H at 6 bohr from a dielectric, m = 1: a lower bound from the local energy, built term by term

An electron is kept in z > 0 by a hard wall, and is at distance b from a nucleus B of charge 1, fixed on the z axis at z = 6. Its distance from B's mirror image A is a. The medium behind the wall gives each charge an image of −0.5 times that charge. E is the lowest level with angular momentum 1 about the z axis. In atomic units, without the constant Coulomb energy between A and B,
  H = −∇²/2 + V, with V = 1/(2a) − 1/b − 1/(8z).
A large variational calculation gives E ≈ −0.106148 (computed), and the continuum for this symmetry starts at −0.0078125. The task is to prove a lower bound without a basis set.

Use the prolate spheroidal coordinates λ = (a + b)/12 and μ = (a − b)/12, and let p = λ² − μ², so that λ ≥ 1, 0 ≤ μ ≤ 1 and V = −1/(48λμ) − λ/(12p) − μ/(4p). The lowest state is unique and has no nodes beyond those that its symmetry forces, so it is χ times a function of λ and μ, where χ = x + iy. As ∇²χ = 0, ∇²(χf) = χΔf, where Δf = ∇²f + 2∇χ·∇f/χ. Then
  |∇λ|² = (λ² − 1)/(36p), |∇μ|² = (1 − μ²)/(36p), ∇λ·∇μ = 0, Δλ = λ/(9p), Δμ = −μ/(9p).

The local energy of φ = χ exp(−S) is
  W = Hφ/φ = V + ΔS/2 − |∇S|²/2.
For any state ψ of this form, integration by parts gives ⟨ψ|H − W|ψ⟩ = ∫|∇ψ − ψ∇φ/φ|²/2 ≥ 0, so E ≥ inf W (Barta's inequality). Here S must be finite inside the region. It may have cusps, but no kink across a surface, which would add a delta function to W. W is concave in the coefficients of S, so optimizing them is a convex problem with one constraint for each configuration, and only a few constraints are active. Adding a multiple of f to S changes W at the rate Δf/2 − ∇S·∇f. It can raise the best bound by at most its coefficient times the sum of these rates, weighted by the active constraints' Lagrange multipliers. Limits are for ε → 0⁺. Where W diverges, the constraint is that its leading coefficient is not negative, and the rates are those of that coefficient. The rates use the printed coefficients. Multipliers and optimized values are only computed. The multipliers add up to 1, apart from those where W diverges, and negligible ones are left out. “Proved” means that W ≥ the bound, with its denominators cleared, was verified rigorously for all configurations by Bernstein subdivision. Proved bounds are rounded down, and the gaps and their percentages come from the bounds and E as printed.

Start with S = αλ + βμ + γ ln(λμ), for which
  W = −γ(λ² − 1)/(72λ²p) − γ(1 − μ²)/(72μ²p) − 1/(48λμ) + (2α − 3)λ/(36p) − (2β + 9)μ/(36p) − (γ/λ + α)²(λ² − 1)/(72p) − (1 − μ²)(γ/μ + β)²/(72p).
With γ = −0.3, β = −2.75 and α = 3.25, E ≥ −0.184 is proved, which leaves a gap of 0.078 to the computed E.
At the optimum, the active constraints are:
  (1) λ = 1/ε + 1, μ = 0.256ε (far away): W → −α²/72 − 15625γ²/73728 − 15625γ/73728 − 125/1536, multiplier 0.67
  (2) λ = 1, μ = 0.13 (between A and B, 5.2 from B): multiplier 0.33
  (3) λ = 1 + ε, μ = 1 (at B): εW → α/36 − β/36 − 1/6, multiplier 1.5
Constraint (2) lies on λ = 1, where
  W = −γ/(72μ²) − 1/(48μ) + (2α − 3)/(36(1 − μ²)) − (2β + 9)μ/(36(1 − μ²)) − (γ/μ + β)²/72.

Each new term comes from a scan of simple ones, with constants sized from the variational wave function. Every candidate in turn is added, with all the coefficients roughly optimized, and one is picked by how much of the gap it closes, with a penalty for a long Δf. The other candidates shown are sampled afterwards, favouring those that gain, but leaving out any that beat it or nearly tie. Pairs of the candidates shown are tried too, though some may be skipped. A pair is kept only if it looks clearly better than those tried that include the term picked and have no tiny coefficient. The search also tries dropping a term that it added earlier, or changing any constant in it. These tries are reported only when they are adopted.

Round 1. About 55 candidates are tried for a term δf, including these:
  f = 1/(1.5 + μ), Δf = (4μ/(1.5 + μ)² + 2(1 − μ²)/(1.5 + μ)³)/(36p).
  f = μ⁴/λ², Δf = (2μ²/λ² − μ⁴/λ⁴ − 5μ⁴/λ²)/(6p).
  f = μ⁵, Δf = 5(μ³ − 2μ⁵)/(9p).
  f = 1/(2 − μ), Δf = (2(1 − μ²)/(2 − μ)³ − 4μ/(2 − μ)²)/(36p).
  f = ln(1 + λ + μ), Δf = (4(λ − μ)/(1 + λ + μ) + (μ² − λ²)/(1 + λ + μ)²)/(36p).
  f = ln(0.3 + λμ), Δf = (μ² − λ²)/(36p(0.3 + λμ)²).
  f = 1/λ, Δf = −(1/λ³ + 1/λ)/(18p).
With all the coefficients optimized again:
  f | rates at (1), (2), (3) | weighted sum | best δ | bound
  1/(1.5 + μ) | 0, −0.044, 0.0044 | −0.0079 | −5.6 | −0.156
  μ⁴/λ² | 0, 0.0040, −0.17 | −0.25 | −0.27 | −0.153
  μ⁵ | 0, 0.00080, −0.14 | −0.21 | −0.18 | −0.163
  1/(2 − μ) | 0, 0.042, −0.028 | −0.028 | −1.4 | −0.160
  ln(1 + λ + μ) | 0, 0.086, 0 | 0.028 | 0.74 | −0.170
  ln(0.3 + λμ) | 0.014, 0.25, 0 | 0.092 | 2.2 | −0.120
  1/λ | 0, −0.057, −0.028 | −0.061 | −1.1 | −0.149
Keep ln(0.3 + λμ), so that S = αλ + βμ + γ ln(λμ) + δ ln(0.3 + λμ).
With δ = 2.2, γ = −1, β = −3.67 and α = 2.36, E ≥ −0.1205 is proved, which leaves a gap of 0.014.
At the optimum, the active constraints are:
  (1) λ = 1/ε + 1, μ = 0.56ε (far away): W → −α²/72 − 625γ²/14112 − 625γδ/10836 − 625δ²/33282 − 625γ/14112 − 625δ/33282 − 25/672, multiplier 0.53
  (2) λ = 1, μ = 0.4 (between A and B, 3.6 from B): multiplier 0.34
  (3) λ = 1.17, μ = 1 (on the axis, 1.0 from B): multiplier 0.13
  (4) λ = 1, μ = ε (at the wall, between A and B, 6.0 from B): ε²W → −γ²/72 − γ/72, multiplier 0.87
Constraint (3) lies on μ = 1, where
  W = −γ/(72λ²) − 1/(48λ) − δ/(72(0.3 + λ)²) − (2β + 9)/(36(λ² − 1)) + (2α − 3)λ/(36(λ² − 1)) − (γ/λ + α + δ/(0.3 + λ))²/72.

Round 2. About 50 candidates are tried for a term ηf, including these:
  f = 1/(2 − μ).
  f = ln(5 + λ² − μ²), Δf = (4(λ² − μ² − λ⁴ + μ⁴)/(5 + λ² − μ²)² − 2(2 − 5λ² − 5μ²)/(5 + λ² − μ²))/(36p).
  f = ln(λ² + μ²), Δf = (2 + 3λ² + 3μ²)/(18(λ² + μ²)²).
  f = ln(0.5 + λ), Δf = (4λ/(0.5 + λ) − (λ² − 1)/(0.5 + λ)²)/(36p).
  f = 1/(1 + λ + μ), Δf = (4(μ − λ)/(1 + λ + μ)² + 2(λ² − μ²)/(1 + λ + μ)³)/(36p).
  f = μ/λ², Δf = −(μ/λ⁴ + μ/λ²)/(6p).
  f = μ/(5 + λ), Δf = (−4μ/(5 + λ) − 4λμ/(5 + λ)² + 2μ(λ² − 1)/(5 + λ)³)/(36p).
With all the coefficients optimized again:
  f | rates at (1), (2), (3), (4) | weighted sum | best η | bound
  1/(2 − μ) | 0, 0.029, −0.15, 0 | −0.0096 | −0.050 | −0.1195
  ln(5 + λ² − μ²) | 0, 0.0097, 0.099, 0 | 0.016 | 0.61 | −0.1143
  ln(λ² + μ²) | 0, 0.17, −0.037, 0 | 0.053 | 0.36 | −0.1095
  ln(0.5 + λ) | 0, 0.044, 0.051, 0 | 0.022 | 0.88 | −0.1125
  1/(1 + λ + μ) | 0, −0.019, 0.0066, 0 | −0.0056 | −2.9 | −0.1086
  μ/λ² | 0, 0.0047, −0.18, 0 | −0.022 | −0.10 | −0.1192
  μ/(5 + λ) | 0, 0.0089, −0.027, 0 | −0.00048 | −4.1 | −0.1190
Keep 1/(1 + λ + μ), so that S = αλ + βμ + γ ln(λμ) + δ ln(0.3 + λμ) + η/(1 + λ + μ).
With η = −2.87, δ = 1.6, γ = −1, β = −3.579 and α = 2.467, E ≥ −0.1087 is proved, which leaves a gap of 0.0026.
At the optimum, the active constraints are:
  (1) λ = 1.3, μ = 0.82 (2.9 from B): multiplier 0.56
  (2) λ = 1.64, μ = 0.33 (7.9 from B): multiplier 0.33
  (3) λ = 1/ε + 1, μ = 0.7ε (far away): W → −α²/72 − 25γ²/882 − 5γδ/126 − δ²/72 − 25γ/882 − δ/72 − 5/168, multiplier 0.08
  (4) λ = 1, μ = 0.3 (between A and B, 4.2 from B): multiplier 0.03
  (5) λ = 1, μ = ε (at the wall, between A and B, 6.0 from B): ε²W → −γ²/72 − γ/72, multiplier 0.42

Round 3. About 40 candidates are tried for a term ζf, including these:
  f = ln(0.5 + λ² − μ²), Δf = (4(λ² − μ² − λ⁴ + μ⁴)/(0.5 + λ² − μ²)² − 2(2 − 5λ² − 5μ²)/(0.5 + λ² − μ²))/(36p).
  f = ln(3 + λμ), Δf = (μ² − λ²)/(36p(3 + λμ)²).
  f = λμ/(0.3 + λμ), Δf = −50/(3(3 + 10λμ)³).
  f = ln(5 + λ² − μ²).
  f = ln(3 + λ − μ), Δf = (4(λ + μ)/(3 + λ − μ) + (μ² − λ²)/(3 + λ − μ)²)/(36p).
With all the coefficients optimized again:
  f | rates at (1), (2), (3), (4), (5) | weighted sum | best ζ | bound
  ln(0.5 + λ² − μ²) | 0.020, −0.030, 0, 0.028, 0 | 0.0021 | no gain (meaning under about 1% of what is left to gain)
  ln(3 + λμ) | −0.0035, 0.0082, −0.0023, 0.030, 0 | 0.0015 | 0.34 | −0.10843
  λμ/(0.3 + λμ) | −0.0050, −0.000046, −0.0098, 0.047, 0 | −0.0022 | −0.42 | −0.10828
  ln(5 + λ² − μ²) | 0.011, −0.0095, 0, 0.0072, 0 | 0.0032 | 0.30 | −0.10826
  ln(3 + λ − μ) | 0.0085, −0.0098, 0, −0.0074, 0 | 0.0013 | 0.13 | −0.10850
Keep ln(5 + λ² − μ²), so that S = αλ + βμ + γ ln(λμ) + δ ln(0.3 + λμ) + η/(1 + λ + μ) + ζ ln(5 + λ² − μ²).
With ζ = 0.3, η = −2.7, δ = 1.57, γ = −1, β = −3.44 and α = 2.39, E ≥ −0.1084 is proved, which leaves a gap of 0.0023.
At the optimum, the active constraints are:
  (1) λ = 1.35, μ = 0.81 (3.2 from B): multiplier 0.61
  (2) λ = 2.16, μ = 0.27 (11 from B): multiplier 0.3
  (3) λ = 1, μ = 0.34 (between A and B, 4.0 from B): multiplier 0.06
  (4) λ = 1, μ = 0.73 (between A and B, 1.6 from B): multiplier 0.03
  (5) λ = 1, μ = ε (at the wall, between A and B, 6.0 from B): ε²W → −γ²/72 − γ/72, multiplier 0.31

Round 4. About 40 candidates are tried for a term κf, including these:
  f = ln(2 + λ² − μ²), Δf = (4(λ² − μ² − λ⁴ + μ⁴)/(2 + λ² − μ²)² − 2(2 − 5λ² − 5μ²)/(2 + λ² − μ²))/(36p).
  f = 1/(1.3 − μ), Δf = (2(1 − μ²)/(1.3 − μ)³ − 4μ/(1.3 − μ)²)/(36p).
  f = μ⁴/λ, Δf = (6μ²/λ − μ⁴/λ³ − 15μ⁴/λ)/(18p).
  f = λμ/(0.3 + λμ).
One more from the sample is left out, because its weighted sum of rates is unreliable.
With all the coefficients optimized again:
  f | rates at (1), (2), (3), (4), (5) | weighted sum | best κ | bound
  ln(2 + λ² − μ²) | 0.00806, −0.0266, 0.0155, 0.0823, 0 | 0.00034 | no gain
  1/(1.3 − μ) | 0.010, 0.018, 0.11, 0.14, 0 | 0.022 | 0.0057 | −0.10815
  μ⁴/λ | 0.0033, 0.0017, 0.030, 0.050, 0 | 0.0058 | 0.032 | −0.10813
  λμ/(0.3 + λμ) | −0.0053, −0.0041, 0.039, 0.016, 0 | −0.0016 | −0.54 | −0.10778
Keep λμ/(0.3 + λμ), so that S = αλ + βμ + γ ln(λμ) + δ ln(0.3 + λμ) + η/(1 + λ + μ) + ζ ln(5 + λ² − μ²) + κλμ/(0.3 + λμ).
With κ = −0.5, ζ = 0.4, η = −4, δ = 1.6, γ = −1, β = −3.499 and α = 2.26, E ≥ −0.10784 is proved, which leaves a gap of 0.0017.
At the optimum, the active constraints are:
  (1) λ = 1.44, μ = 0.8 (3.8 from B): multiplier 0.72
  (2) λ = 1.87, μ = 0.3 (9.4 from B): multiplier 0.19
  (3) λ = 1, μ = 0.78 (between A and B, 1.3 from B): multiplier 0.05
  (4) λ = 1, μ = 0.22 (between A and B, 4.7 from B): multiplier 0.04
  (5) λ = 1, μ = ε (at the wall, between A and B, 6.0 from B): ε²W → −γ²/72 − γ/72, multiplier 0.096

Round 5. Try other constants in the term 1/(1 + λ + μ), written as 1/(k + λ + μ):
  k = 0.2: −0.10728
  k = 0.5: −0.10747
  k = 3: −0.10837
  k = 5: −0.10861
Keep k = 0.2, so that S = αλ + βμ + γ ln(λμ) + δ ln(0.3 + λμ) + η/(0.2 + λ + μ) + ζ ln(5 + λ² − μ²) + κλμ/(0.3 + λμ).
With κ = −0.7, ζ = 0.4, η = −1.6, δ = 1.63, γ = −1, β = −3.375 and α = 2.385, E ≥ −0.10731 is proved, which leaves a gap of 0.0012.
At the optimum, the active constraints are:
  (1) λ = 1.5, μ = 0.82 (4.1 from B): multiplier 0.72
  (2) λ = 1.5, μ = 0.3 (7.2 from B): multiplier 0.17
  (3) λ = 1, μ = 0.75 (between A and B, 1.5 from B): multiplier 0.07
  (4) λ = 1.15, μ = 0.24 (5.5 from B): multiplier 0.04
  (5) λ = 1, μ = ε (at the wall, between A and B, 6.0 from B): ε²W → −γ²/72 − γ/72, multiplier 0.14

Round 6. About 30 candidates are tried for a term νf, including these:
  f = ln(1 + λ − μ), Δf = (4(λ + μ)/(1 + λ − μ) + (μ² − λ²)/(1 + λ − μ)²)/(36p).
  f = ln(2 + λ² − μ²).
  f = 1/(3 + λ − μ), Δf = (2(λ² − μ²)/(3 + λ − μ)³ − 4(λ + μ)/(3 + λ − μ)²)/(36p).
  f = μ²/λ, Δf = (1/λ − μ²/λ³ − 6μ²/λ)/(18p).
With all the coefficients optimized again:
  f | rates at (1), (2), (3), (4), (5) | weighted sum | best ν | bound
  ln(1 + λ − μ) | −0.0052, −0.022, 0.10, −0.030, 0 | −0.0017 | −0.11 | −0.10718
  ln(2 + λ² − μ²) | −0.0086, −0.013, 0.094, 0.0035, 0 | −0.0017 | −0.21 | −0.10703
  1/(3 + λ − μ) | 0.00059, 0.0027, −0.012, 0.0038, 0 | 0.00020 | 1.3 | −0.10714
  μ²/λ | −0.00092, 0.022, −0.060, 0.051, 0 | 0.00092 | 0.025 | −0.10727
Keep ln(2 + λ² − μ²), so that S = αλ + βμ + γ ln(λμ) + δ ln(0.3 + λμ) + η/(0.2 + λ + μ) + ζ ln(5 + λ² − μ²) + κλμ/(0.3 + λμ) + ν ln(2 + λ² − μ²).
With ν = −0.2, κ = −0.8, ζ = 0.6, η = −1.6, δ = 1.74, γ = −0.99, β = −3.524 and α = 2.405, E ≥ −0.10707 is proved, which leaves a gap of 0.00092.
At the optimum, the active constraints are:
  (1) λ = 1.53, μ = 0.75 (4.7 from B): multiplier 0.79
  (2) λ = 1.64, μ = 0.34 (7.8 from B): multiplier 0.11
  (3) λ = 1.08, μ = 0.23 (5.1 from B): multiplier 0.05
  (4) λ = 1, μ = 0.87 (between A and B, 0.78 from B): multiplier 0.05
  (5) λ = 1, μ = ε (at the wall, between A and B, 6.0 from B): ε²W → −γ²/72 − γ/72, multiplier 0.097

Round 7. About 25 candidates are tried for a term τf, including these:
  f = μ/λ, Δf = −(μ/λ³ + 3μ/λ)/(18p).
  f = μ⁴/λ².
  f = 1/λ², Δf = −(3/λ⁴ + 1/λ²)/(18p).
One more from the sample is left out, because its weighted sum of rates is unreliable.
With all the coefficients optimized again:
  f | rates at (1), (2), (3), (4), (5) | weighted sum | best τ | bound
  μ/λ | 0.0068, 0.018, 0.082, −0.31, 0 | −0.0040 | −0.13 | −0.10677
  μ⁴/λ² | 0.014, 0.0041, 0.010, −0.44, 0 | −0.010 | −0.021 | −0.10691
  1/λ² | 0.019, 0.015, −0.058, −0.46, 0 | −0.0092 | −0.034 | −0.10684
Keep μ/λ, so that S = αλ + βμ + γ ln(λμ) + δ ln(0.3 + λμ) + η/(0.2 + λ + μ) + ζ ln(5 + λ² − μ²) + κλμ/(0.3 + λμ) + ν ln(2 + λ² − μ²) + τμ/λ.
With τ = −0.13, ν = −0.43, κ = −0.8, ζ = 1.26, η = −1.8, δ = 1.67, γ = −0.999, β = −3.329 and α = 2.263, E ≥ −0.10679 is proved, which leaves a gap of 0.00064.

In all, S = 2.263λ − 3.329μ − 0.999 ln(λμ) + 1.67 ln(0.3 + λμ) − 1.8/(0.2 + λ + μ) + 1.26 ln(5 + λ² − μ²) − 0.8λμ/(0.3 + λμ) − 0.43 ln(2 + λ² − μ²) − 0.13μ/λ
gives E ≥ −0.10679. The gap is 0.82% of the first one, and 0.65% of the binding energy. Optimized, all the terms give −0.10677, and leaving out one that was added earlier would give:
  without ln(0.3 + λμ): −0.1134
  without 1/(0.2 + λ + μ): −0.1134
  without ln(5 + λ² − μ²): −0.10735
  without λμ/(0.3 + λμ): −0.10795
  without ln(2 + λ² − μ²): −0.10726